Squares of differential operators for a position-dependent mass

(a) On the line, with p = −i d/dx, let H = (1/2)px²p + p² + (1/2)x⁴ + 2x². Enclose E₀, the infimum of ⟨H⟩.
(b) As in (a), with H = px²p + p² + (1/2)x⁴ + 2x².
(c) As in (a), with H = 3px²p + p² + (1/2)x⁴ + 2x².

Bounds are rounded outwards (lower ones down, upper ones up). Gaps and percentages come from the rounded numbers as printed.

(a) H is real, so take ψ real. Products are reduced by parts: ∫fψψ′ = −½∫f′ψ².

The squares
  (1/2)‖x²ψ − (1/4)ψ‖² = ⟨(1/2)x⁴ − (1/4)x² + 1/32⟩
  (1/2)‖xψ′‖² = ⟨(1/2)px²p⟩
  ‖ψ′ + (3/2)xψ‖² = ⟨p² + (9/4)x² − 3/2⟩
add up to ⟨H − 47/32⟩, so E₀ ≥ 47/32 > 1.468.

Mixing xψ′ into the squares does better:
  (1/2)‖x²ψ + xψ′ + (1/5)ψ‖² = ⟨(1/2)px²p + (1/2)x⁴ − (13/10)x² − 2/25⟩
  ‖ψ′ + (9/5)xψ‖² = ⟨p² + (81/25)x² − 9/5⟩
  (3/50)‖xψ‖² = ⟨(3/50)x²⟩
These add up to ⟨H − 47/25⟩, so E₀ ≥ 47/25 = 1.88.

The state e^(−3x²/4) has ⟨px²p⟩ = 3/4, ⟨p²⟩ = 3/4, ⟨x⁴⟩ = 1/3 and ⟨x²⟩ = 1/3, so E₀ ≤ 3/8 + 3/4 + 1/6 + 2/3 = 47/24 < 1.959.

So 1.880 ≤ E₀ ≤ 1.959, a gap of 4.7% of the height above the least value of H's Weyl symbol (1.69). Numerically (uncertified) E₀ ≈ 1.9353. On the same scale the lower bounds 1.468 and 1.880 miss it by 28% and 3.3%, and the upper by 1.4%.

(b) The squares
  (1/2)‖x²ψ − (1/4)ψ‖² = ⟨(1/2)x⁴ − (1/4)x² + 1/32⟩
  ‖xψ′‖² = ⟨px²p⟩
  ‖ψ′ + (3/2)xψ‖² = ⟨p² + (9/4)x² − 3/2⟩
add up to ⟨H − 47/32⟩, so E₀ ≥ 47/32 > 1.468.

Mixing xψ′ into the squares does better:
  (1/2)‖x²ψ + (7/5)xψ′ + (2/5)ψ‖² = ⟨(49/50)px²p + (1/2)x⁴ − (17/10)x² − 1/5⟩
  (1/50)‖xψ′ + ψ‖² = ⟨(1/50)px²p⟩
  ‖ψ′ + (19/10)xψ‖² = ⟨p² + (361/100)x² − 19/10⟩
  (9/100)‖xψ‖² = ⟨(9/100)x²⟩
These add up to ⟨H − 21/10⟩, so E₀ ≥ 21/10 = 2.1.

The state e^(−x²) has ⟨px²p⟩ = 3/4, ⟨p²⟩ = 1, ⟨x⁴⟩ = 3/16 and ⟨x²⟩ = 1/4, so E₀ ≤ 3/4 + 1 + 3/32 + 1/2 = 75/32 < 2.344.

So 2.100 ≤ E₀ ≤ 2.344, a gap of 14% of the height above the least value of H's Weyl symbol (1.78). Numerically (uncertified) E₀ ≈ 2.2769. On the same scale the lower bounds 1.468 and 2.100 miss it by 45% and 9.9%, and the upper by 3.8%.

(c) The squares
  (1/2)‖x²ψ − (1/4)ψ‖² = ⟨(1/2)x⁴ − (1/4)x² + 1/32⟩
  3‖xψ′‖² = ⟨3px²p⟩
  ‖ψ′ + (3/2)xψ‖² = ⟨p² + (9/4)x² − 3/2⟩
add up to ⟨H − 47/32⟩, so E₀ ≥ 47/32 > 1.46.

Mixing xψ′ into the squares does better:
  (1/2)‖x²ψ + (19/8)xψ′ + ψ‖² = ⟨(361/128)px²p + (1/2)x⁴ − (41/16)x² − 11/16⟩
  (23/128)‖xψ′ + (8/23)ψ‖² = ⟨(23/128)px²p − 15/368⟩
  ‖ψ′ + (17/8)xψ‖² = ⟨p² + (289/64)x² − 17/8⟩
  (3/64)‖xψ‖² = ⟨(3/64)x²⟩
These add up to ⟨H − 525/184⟩, so E₀ ≥ 525/184 > 2.85.

The state e^(−x²) has ⟨px²p⟩ = 3/4, ⟨p²⟩ = 1, ⟨x⁴⟩ = 3/16 and ⟨x²⟩ = 1/4, so E₀ ≤ 9/4 + 1 + 3/32 + 1/2 = 123/32 < 3.85.

So 2.85 ≤ E₀ ≤ 3.85, a gap of 50% of the height above the least value of H's Weyl symbol (2.01). Numerically (uncertified) E₀ ≈ 3.511. On the same scale the lower bounds 1.46 and 2.85 miss it by 102% and 33%, and the upper by 17%.